Ground-state bootstrap of three planar rotors with dipole-like coupling

The angles φⱼ have period 2π, and nⱼ = −i ∂/∂φⱼ has no cut-off. H = n₁² + n₂² + n₃² + V, with
  V = −4.5 cos(φ₁ + φ₃) − 1.5 cos(φ₁ − φ₃) − 4.5 cos(φ₂ + φ₃) − 1.5 cos(φ₂ − φ₃) − 4 cos 3φ₃.
Bound the ground energy E₀ on both sides.

Bounds, including derived ones, are rounded outwards (lower ones down, upper ones up). Gaps and growth factors come from the printed numbers.

The ground state is invariant under (φ₁, φ₂, φ₃) → (−φ₁, −φ₂, −φ₃) and (φ₁, φ₂) → (φ₂, φ₁). For an angle θ, write i[H, θ] = 2κm with [θ, m] = i, and V′ = i[m, V]. The stationarity of m sin tθ is the recursion 2κt⟨m cos tθ m⟩ = ⟨V′ sin tθ⟩ − ½κt³⟨cos tθ⟩. For instance, at t = 1:
  θ = φ₁ + φ₃: κ = 2, m = 0.5n₁ + 0.5n₃, V′ = 4.5 sin(φ₁ + φ₃) + 2.25 sin(φ₂ + φ₃) − 0.75 sin(φ₂ − φ₃) + 6 sin 3φ₃
    ⟨m cos θ m⟩ = (18 + 3⟨cos(φ₁ + φ₂)⟩ − 8⟨cos(φ₁ + φ₃)⟩ + 9⟨cos(φ₁ − φ₂)⟩ + 24⟨cos(φ₁ − 2φ₃)⟩ − 18⟨cos(2φ₁ + 2φ₃)⟩ − 9⟨cos(φ₁ + φ₂ + 2φ₃)⟩ − 3⟨cos(φ₁ − φ₂ + 2φ₃)⟩ − 24⟨cos(φ₁ + 4φ₃)⟩)/32
  θ = φ₁ − φ₃: κ = 2, m = 0.5n₁ − 0.5n₃, V′ = 1.5 sin(φ₁ − φ₃) − 2.25 sin(φ₂ + φ₃) + 0.75 sin(φ₂ − φ₃) − 6 sin 3φ₃
    ⟨m cos θ m⟩ = (6 + 9⟨cos(φ₁ + φ₂)⟩ − 8⟨cos(φ₁ − φ₃)⟩ + 3⟨cos(φ₁ − φ₂)⟩ + 24⟨cos(φ₁ + 2φ₃)⟩ − 6⟨cos(2φ₁ − 2φ₃)⟩ − 3⟨cos(φ₁ + φ₂ − 2φ₃)⟩ − 9⟨cos(φ₁ − φ₂ − 2φ₃)⟩ − 24⟨cos(φ₁ − 4φ₃)⟩)/32

For a real periodic F, H is the local energy ε = (H exp F)/exp F plus a positive form in the operators ∂ⱼ − ∂ⱼF. Take
  F = 0.7 cos(φ₁ + φ₃) + 0.3 cos(φ₁ − φ₃) + 0.7 cos(φ₂ + φ₃) + 0.3 cos(φ₂ − φ₃) + 0.2 cos 3φ₃
  ∂₁F = −0.7 sin(φ₁ + φ₃) − 0.3 sin(φ₁ − φ₃)
  ∂₂F = −0.7 sin(φ₂ + φ₃) − 0.3 sin(φ₂ − φ₃)
  ∂₃F = −0.7 sin(φ₁ + φ₃) + 0.3 sin(φ₁ − φ₃) − 0.7 sin(φ₂ + φ₃) + 0.3 sin(φ₂ − φ₃) − 0.6 sin 3φ₃
  ε = −1.34 − 0.42 cos(φ₁ + φ₂) − 3.1 cos(φ₁ + φ₃) − 0.9 cos(φ₁ − φ₃) − 0.58 cos(φ₁ − φ₂) − 3.1 cos(φ₂ + φ₃) − 0.9 cos(φ₂ − φ₃) − 0.18 cos(φ₁ + 2φ₃) − 0.42 cos(φ₁ − 2φ₃) − 0.18 cos(φ₂ + 2φ₃) − 0.42 cos(φ₂ − 2φ₃) − 2.2 cos 3φ₃ + 0.49 cos(2φ₁ + 2φ₃) + 0.09 cos(2φ₁ − 2φ₃) + 0.49 cos(φ₁ + φ₂ + 2φ₃) + 0.09 cos(φ₁ + φ₂ − 2φ₃) + 0.21 cos(φ₁ − φ₂ + 2φ₃) + 0.21 cos(φ₁ − φ₂ − 2φ₃) + 0.49 cos(2φ₂ + 2φ₃) + 0.09 cos(2φ₂ − 2φ₃) + 0.42 cos(φ₁ + 4φ₃) + 0.18 cos(φ₁ − 4φ₃) + 0.42 cos(φ₂ + 4φ₃) + 0.18 cos(φ₂ − 4φ₃) + 0.18 cos 6φ₃
A sum of squares proves ε ≥ −10.3, so E₀ ≥ −10.3.

At level L, an operator O combines products of up to L of V's exponentials, and of up to L − 1 with one nⱼ. Every state has ⟨O†O⟩ ≥ 0, and the ground state is stationary and has ⟨O†[H, O]⟩ ≥ 0 too. The least and greatest ⟨H⟩ that they allow bound E₀, by exactly checked semidefinite duals. The gap is from the lower bound to the best trial energy, relative to the zero-point energy, E₀ − min V ≈ 7.60.

L | operators | lower, from ⟨O†O⟩ alone | lower | upper | gap | seconds
1 | 14 | −9.42 | −9.16 | none | 0.10 | 0.1
2 | 88 | −8.421 | −8.4054 | −3.85 | 9.1×10⁻⁴ | 7

Trial states give E₀ ≤ −8.346 (a product state) and E₀ ≤ −8.3985 (all |nⱼ| ≤ 13). With constraints left out at level 2:

restriction | lower | distance from the best trial energy grows by
no exponential multiplies an nⱼ | −8.51 | ×16
only multiples of one term's angle | −8.437 | ×5.6
no new operator uses φ₁ + φ₃ or φ₂ + φ₃ | −8.51 | ×16
no new operator uses φ₁ − φ₃ or φ₂ − φ₃ | −8.465 | ×9.6
no new operator uses 3φ₃ | −8.475 | ×11

The constraints bound other means too. The last two columns are uncertified.

mean of | certified at level 2, with ⟨H⟩ ≤ the trial energy | an optimum of ⟨O†O⟩ ≥ 0 at level 1 | product state
cos(φ₁ − φ₃) | [0.7676, 0.7759] | 0.77 | 0.80
cos(φ₁ + φ₃) | [0.8066, 0.8098] | 0.80 | 0.80
cos 3φ₃ | [0.5460, 0.5521] | 0.60 | 0.56
n₁² | [0.753, 0.769] | 0.61 | 0.77
n₁n₂ | [−0.018, −0.002] | −0.011 | 0 within 10⁻⁴
n₃² | [1.853, 1.887] | 1.31 | 1.89

O = −0.7 sin(φ₁ + φ₃) − sin(φ₁ − φ₃) − 0.7 sin(φ₂ + φ₃) − sin(φ₂ − φ₃) − 0.1 sin 3φ₃ has zero mean, ⟨O[H, O]⟩ ≤ 4.122 and ⟨O²⟩ ≥ 1.276, so E₁ − E₀ ≤ 3.231 (diagonalization gives 2.050). Second-order perturbation theory gives −12.14, which is provably too low. The harmonic approximation min V + ½Σω, with min V ≈ −16 and ω ≈ 3.34, 3.46, 9.84, gives −7.68, which is provably too high.